Quantum energy of scalar vibrations on a three-dimensional net with coordination 5 and 7 at T = 1/10

The infinite net has sites A and B in each cell (r₁,r₂,r₃). The bonds are A–B, A–B(1,0,0), A–B(0,1,0), A–B(0,0,−1), A–B(1,1,0), B–B(0,0,1) and their translates, where a bare letter means cell 0. Each site has one displacement u, with mass 2 on A and 1 on B. Bonds have energy ½κ(u − u′)², with κ = 1 on every bond. With ħ and Boltzmann's constant 1, bound W, the excess of the quantum over the classical mean energy per mode.

Bounds are rounded outwards (lower ones down, upper ones up), and the gaps between them come from the printed numbers. The factor by which the site weights grow is rounded up to a multiple of 1/2.

W is the mean of g = T(y coth y − 1), y = 5√x, over the eigenvalues x = ω² of D, the matrix of force constants with each row divided by the mass of its site. As a sum of 2Tx/(x + ν²) over Matsubara frequencies ν, g(x) has derivatives of alternating sign. The absolute entries of D map the site weights (1, 3) to (10, 32), at most 11 times as much, so x ≤ 11.

Site A has five springs to mass 1, so Dᵢᵢ = 5/2 and (D²)ᵢᵢ = (5/2)² + 5×1/2 = 35/4.
Site B has five springs to mass 2 and two springs to mass 1, so Dᵢᵢ = 7 and (D²)ᵢᵢ = 7² + 5×1/2 + 2×1 = 107/2.

For k = 0, 1, …, the moments mₖ = ⟨xᵏ⟩ begin 1, 19/4, 249/8, 3751/16, 59873/32, 983879/64, 16471233/128, 279599815/256. The means of (11 − x)xᵏ begin 25/4, 169/8, 1727/16, 22649/32, 333327/64, 5174105/128.

A Gauss, Radau or Lobatto rule replaces the spectrum by a few weighted nodes with the same moments up to order K, fixing none, one or both ends of x's range as nodes. The others are the roots of a polynomial that is orthogonal under the weight which vanishes at those ends. The rule integrates a Hermite interpolant of g, whose remainder has one sign, so rules with a node at 0 give lower bounds and the others upper bounds.
K = 1: Lobatto gives (25/44) g(0) + (19/44) g(11), so W ≥ 0.672.
   Gauss gives g(19/4), so W ≤ 0.990.
K = 2: Radau gives (137/498) g(0) + (361/498) g(249/38), so W ≥ 0.855.
   Radau gives (625/762) g(169/50) + (137/762) g(11) ≈ 0.6719 + 0.2802, so W ≤ 0.953.
K = 3: Lobatto gives 0.1923 g(0) + 0.70189 g(1727/338) + 0.105794 g(11) ≈ 0 + 0.72309 + 0.16486, so W ≥ 0.887.
   Gauss, from the roots of 274x² − 2771x + 4634, gives 0.5521 g(2.114) + 0.4479 g(7.999) ≈ 0.346 + 0.589, so W ≤ 0.935.
K = 4: Radau, from the roots of 662x² − 7271x + 14971, gives 0.06937 g(0) + 0.5310 g(2.745) + 0.39964 g(8.2383) ≈ 0 + 0.3868 + 0.5336, so W ≥ 0.920.
   Radau, from the roots of 14614x² − 137181x + 211288, gives 0.5097 g(1.942) + 0.4594 g(7.445) + 0.030895 g(11) ≈ 0.3042 + 0.5808 + 0.0481, so W ≤ 0.934.
K = 5: Lobatto, from the roots of 52822x² − 538045x + 979352, gives 0.04235 g(0) + 0.51282 g(2.3731) + 0.4267593 g(7.812937) + 0.01807 g(11) ≈ 0 + 0.34371 + 0.55376 + 0.02816, so W ≥ 0.9256.
   Gauss, from the roots of 29078x³ − 455951x² + 2038807x − 2309832, gives 0.43618 g(1.7255) + 0.26243 g(5.3502) + 0.30139 g(8.6046) ≈ 0.2429 + 0.2773 + 0.4119, so W ≤ 0.9321.
K = 6: Radau, from the roots of 1539888x³ − 26515790x² + 133999199x − 175917499, gives 0.02113 g(0) + 0.474645 g(2.03632) + 0.27003 g(6.3548) + 0.23419 g(8.8281) ≈ 0 + 0.29119 + 0.31335 + 0.32450, so W ≥ 0.9290.
   Radau, from the roots of 14599168x³ − 206497234x² + 813150479x − 835524168, gives 0.38731 g(1.6126) + 0.2389 g(4.324) + 0.36505 g(8.2082) + 0.008732 g(11) ≈ 0.20719 + 0.22450 + 0.48643 + 0.01361, so W ≤ 0.9318.

Gaps are relative to the last row's midpoint, W ≈ 0.931, and some odd K are skipped.
K | W ≥ | W ≤ | gap/W
6 | 0.9290 | 0.9318 | 0.30%
7 | 0.9294 | 0.9312 | 0.19%
8 | 0.9300 | 0.9311 | 0.12%
10 | 0.93059 | 0.93090 | 0.033%
12 | 0.93069 | 0.93083 | 0.015%
14 | 0.930748 | 0.930799 | 0.0055%
16 | 0.930768 | 0.930790 | 0.0024%
These rules and 16 exact moments took 0.1 s. The Wigner–Kirkwood series begins with about 3.958 − 43.23 + 775.3 − 15468 ≈ −14732, with growing terms. Over a range of T, K = 8 gives:
T | W ≥ | W ≤
2/5 | 0.656733 | 0.656736
1/5 | 0.83202 | 0.83220
1/10 | 0.9300 | 0.9311
1/20 | 0.9793 | 0.9811
1/40 | 1.0040 | 1.0061

Taking diagonal elements on B alone, with moments 1, 7, 107/2, 1697/4, 27575/8, 456609/16, …, bounds its kinetic energy per coordinate: 0.6493943 ≤ ⟨p²/2m⟩ ≤ 0.6494002, where classically it is 1/20.